Sharing the kinetic energy among the terms of the potential 2r^(3/2) + r² in two dimensions

In the continuum in two dimensions, H = −∇² + V(r) (ħ = 1, mass ½), with V(r) = 2r^(3/2) + r². Bound the lowest level E for |m| = 1, |m| = 2 and |m| = 4 by splitting H into two one-term problems. Errors, in brackets, are relative to the kinetic energy.

Bounds are rounded outwards (lower ones down, upper ones up), and the scaled levels ε are rounded down. Errors come from the printed numbers.

Give each term a share x of T = −∇². The lowest level of a sum is at least the sum of the lowest levels, which by scaling are 2^(4/7) x^(3/7) ε for 2r^(3/2) and √x ε for r². Each ε is the level for coefficients of unit size. It depends on λ, where the centrifugal term is (λ² − ¼)/r². For r², ε = 2 + 2λ. Validated node counts bound ε from below in the other cases. The best shares make ⟨T⟩ equal in the pieces' own ground states. Next, λ²/r² can have its own shares y, so that a piece's kinetic part is proportional to x(−d²/dr² − 1/(4r²)) + yλ²/r², and its own λ is λ√(y/x). The best y make the pieces agree on ⟨1/r²⟩ too. Moments are uncertified, as is a piece's slack, which is its energy in the true state minus its lowest level. Errors are measured from the middle of the true level's interval.

For |m| = 1, λ = 1, and the true level has 6.703954 < E < 6.703955, ⟨T⟩ ≈ 3.06 and ⟨1/r²⟩ ≈ 1.55. With ε = 3.49335 and 4, equal shares give 3.8570 + 2.8284, or E ≥ 6.685 (0.62%), and ⟨T⟩ ≈ 3.31 and 2.83. Shares 0.573 and 0.427 give 4.08894 + 2.61381, or E ≥ 6.7027 (0.041%), with ⟨T⟩ ≈ 3.06 and 3.06, and ⟨1/r²⟩ ≈ 1.57 and 1.53. With both kinds of share:
term | x | y | own λ | ε | level | ⟨1/r²⟩
2r^(3/2) | 0.56 | 0.586 | 1.0230 | 3.52866 | 4.089851 | 1.56
r² | 0.44 | 0.414 | 0.97000 | 3.94 | 2.613500 | 1.55
This sums to E ≥ 6.70335 (0.020%), so y removes 52% of the error. The radial function r exp(−½(r/b)²) has ⟨H⟩ ≈ 2/b² + 3.21672b^(3/2) + 2b². At b = 0.808 that is 3.06343 + 2.33631 + 1.30573, so E ≤ 6.7055 (0.051%). The radial function r exp(−½(r/b)^1.9) has ⟨H⟩ ≈ 1.8070053/b² + 3.467304b^(3/2) + 2.2159347b². At b = 0.768 that is 3.063635 + 2.333639 + 1.307011, so E ≤ 6.70429 (0.011%).

For |m| = 2, λ = 2, and the true level has 9.761580 < E < 9.761581, ⟨T⟩ ≈ 4.47 and ⟨1/r²⟩ ≈ 0.753. With ε = 4.98674 and 6, equal shares give 5.5058 + 4.2426, or E ≥ 9.748 (0.30%), and ⟨T⟩ ≈ 4.72 and 4.24. Shares 0.55 and 0.45 give 5.73536 + 4.02492, or E ≥ 9.7602 (0.031%), with ⟨T⟩ ≈ 4.47 and 4.47, and ⟨1/r²⟩ ≈ 0.760 and 0.745. With both kinds of share:
term | x | y | own λ | ε | level | ⟨1/r²⟩
2r^(3/2) | 0.53 | 0.559 | 2.0540 | 5.06509 | 5.733725 | 0.754
r² | 0.47 | 0.441 | 1.9373 | 5.87463 | 4.027443 | 0.753
This sums to E ≥ 9.76116 (0.0094%), so y removes 70% of the error. The radial function r² exp(−½(r/b)^1.9) has ⟨H⟩ ≈ 2.6625333/b² + 4.8332321b^(3/2) + 3.382785b². At b = 0.772 that is 4.467458 + 3.278413 + 2.016086, so E ≤ 9.76196 (0.0085%).

For |m| = 4, λ = 4, and the true level has 15.665279 < E < 15.665280, ⟨T⟩ ≈ 7.21 and ⟨1/r²⟩ ≈ 0.363. With ε = 7.78024 and 10, equal shares give 8.59008 + 7.07107, or E ≥ 15.6611 (0.058%), and ⟨T⟩ ≈ 7.36 and 7.07. Shares 0.519 and 0.481 give 8.72849 + 6.93542, or E ≥ 15.6639 (0.019%), with ⟨T⟩ ≈ 7.21 and 7.21, and ⟨1/r²⟩ ≈ 0.365 and 0.360. With both kinds of share:
term | x | y | own λ | ε | level | ⟨1/r²⟩
2r^(3/2) | 0.49 | 0.525 | 4.1404 | 7.96943 | 8.723109 | 0.363
r² | 0.51 | 0.475 | 3.8603 | 9.72061 | 6.941904 | 0.363
This sums to E ≥ 15.66501 (0.0037%), so y removes 80% of the error. The radial function r⁴ exp(−½(r/b)^1.9) has ⟨H⟩ ≈ 4.332462/b² + 7.306504b^(3/2) + 5.7731586b². At b = 0.775 that is 7.213256 + 4.984966 + 3.467503, so E ≤ 15.66573 (0.0062%).